Borromean windows of AABB and its parts, in Gaussian wells

Particles move in the three-dimensional continuum at zero total momentum, with H = Σkᵢpᵢ² + gΣxᵢⱼ v(rᵢⱼ), p = −i∇ and v(r) = −exp(−r²). Here k = ħ²/2m is 1 for A and 1 for B, and x is 0.5 for AA, 1 for AB and 0 for BB. Like particles are bosons. For AAB, ABB and AABB, numbered as written, bound the critical g above which H has negative spectrum. Which can be bound while none of their parts is?

Bounds are rounded outwards (lower ones down, upper ones up), which can only narrow a proved window. The table's ratios come from the printed bounds, and are also rounded outwards.

Counting nodes at zero energy shows that p² + gv first binds at g₀ ∈ [2.684, 2.6841]. So a pair binds at g₀(kᵢ + kⱼ)/x, which is in [10.736, 10.737] for AA and [5.368, 5.369] for AB.
If the kinetic energy T is at least Σaᵢⱼpᵢⱼ², with each pᵢⱼ conjugate to rᵢⱼ, then H ≥ 0 for g ≤ g₀ min(a/x). The naive shares (kᵢ + kⱼ)/(number of bodies − 1) drop each pair's overall motion, and Hall and Post's (kᵢ + kⱼ)(mᵢ + mⱼ)/Σm do not. Better still, take a simplex with squared edges Dᵢⱼ, put (Dⱼₗ − Dᵢₗ)/2Dᵢⱼ of each spectator's pₗ into pᵢⱼ, match T whenever pᵢ = −pⱼ and the rest vanish, and tune D until a is nearly proportional to x. Shares and their equations are exact rationals, used unrounded, and decimals of a/x are rounded down. In the other direction, a trial state has negative energy above g = ⟨T⟩/⟨−Σxv⟩.

AAB. For AA and AB, the naive a/x = (2, 1) gives 2.684, and Hall and Post's (8/3, 4/3) gives 3.578. Edges D₁₂ = 26 and D₁₃ = 21 give p₁₂ = (p₁ − p₂)/2 and p₁₃ = (p₁ − p₃)/2 − (5/42)p₂. Matching needs
a₁₂ + (338/441) a₁₃ = 2
(1/4) a₁₂ + (505/441) a₁₃ = 2
so T = (668/841) p₁₂² + (1323/841) (p₁₃² + p₂₃²). Now a/x ≥ (1.588, 1.573), and nothing binds up to 4.221. A Gaussian with ⟨r²⟩ ≈ (3.56, 2.90) has ⟨T⟩ ≤ 2.943 and ⟨Σxv⟩ ≤ −0.4786, so its energy is negative from g = 6.150.

ABB. For AB, the naive a/x = 1 gives 2.684, and Hall and Post's 4/3 gives 3.578. Edges D₁₂ = 26 and D₂₃ = 38 give p₁₂ = (p₁ − p₂)/2 + (3/13)p₃ and p₂₃ = (p₂ − p₃)/2. Matching needs
(725/676) a₁₂ + (1/4) a₂₃ = 2
(361/338) a₁₂ + a₂₃ = 2
so T = (676/363) (p₁₂² + p₁₃²) + (4/363) p₂₃². Now a/x ≥ 1.862, and nothing binds up to 4.997. A Gaussian with ⟨r²⟩ ≈ (3.00, 4.39) has ⟨T⟩ ≤ 2.800 and ⟨Σxv⟩ ≤ −0.3849, so its energy is negative from g = 7.275.

AABB. For AA and AB, the naive a/x = (4/3, 2/3) gives 1.789, and Hall and Post's (2, 1) gives 2.684. Edges D₁₂ = 65, D₁₃ = 64 and D₃₄ = 79 give p₁₂ = (p₁ − p₂)/2, p₁₃ = (p₁ − p₃)/2 − (1/128)p₂ + (15/128)p₄ and p₃₄ = (p₃ − p₄)/2. Matching needs
a₁₂ + 1.0315 a₁₃ ≈ 2
(1/4) a₁₂ + 1.4044 a₁₃ + (1/4) a₃₄ ≈ 2
1.5237 a₁₃ + a₃₄ ≈ 2
so T ≈ 0.6527 p₁₂² + 1.306 (p₁₃² + p₁₄² + p₂₃² + p₂₄²) + 0.009885 p₃₄². Now a/x ≥ (1.305, 64/49), and nothing binds up to 3.502. A Gaussian with ⟨r²⟩ ≈ (3.04, 3.00, 3.71) has ⟨T⟩ ≤ 4.414 and ⟨Σxv⟩ ≤ −0.8660, so its energy is negative from g = 5.097.

Sums of correlated Gaussians (their number and time in brackets) give upper bounds. The last column is the critical g relative to the g at which one of the cluster's pairs first binds, so it is at most 1.
cluster | critical g ≥ | ≤, small basis | ≤, large basis | ratio
AAB | 4.221 | 4.964 (8, 0.09 s) | 4.937 (32, 0.8 s) | [0.786, 0.920]
ABB | 4.997 | 5.381 (8, 0.08 s) | 5.329 (32, 0.5 s) | [0.930, 0.993]
AABB | 3.502 | 4.330 (10, 0.3 s) | 4.320 (48, 5.4 s) | [0.652, 0.805]
AAB is bound with no bound part for 4.937 < g ≤ 5.368. ABB is bound with no bound part for 5.329 < g ≤ 5.368. AABB has negative spectrum before any pair does, but AAB is only excluded up to 4.221, so which of them binds first is undecided.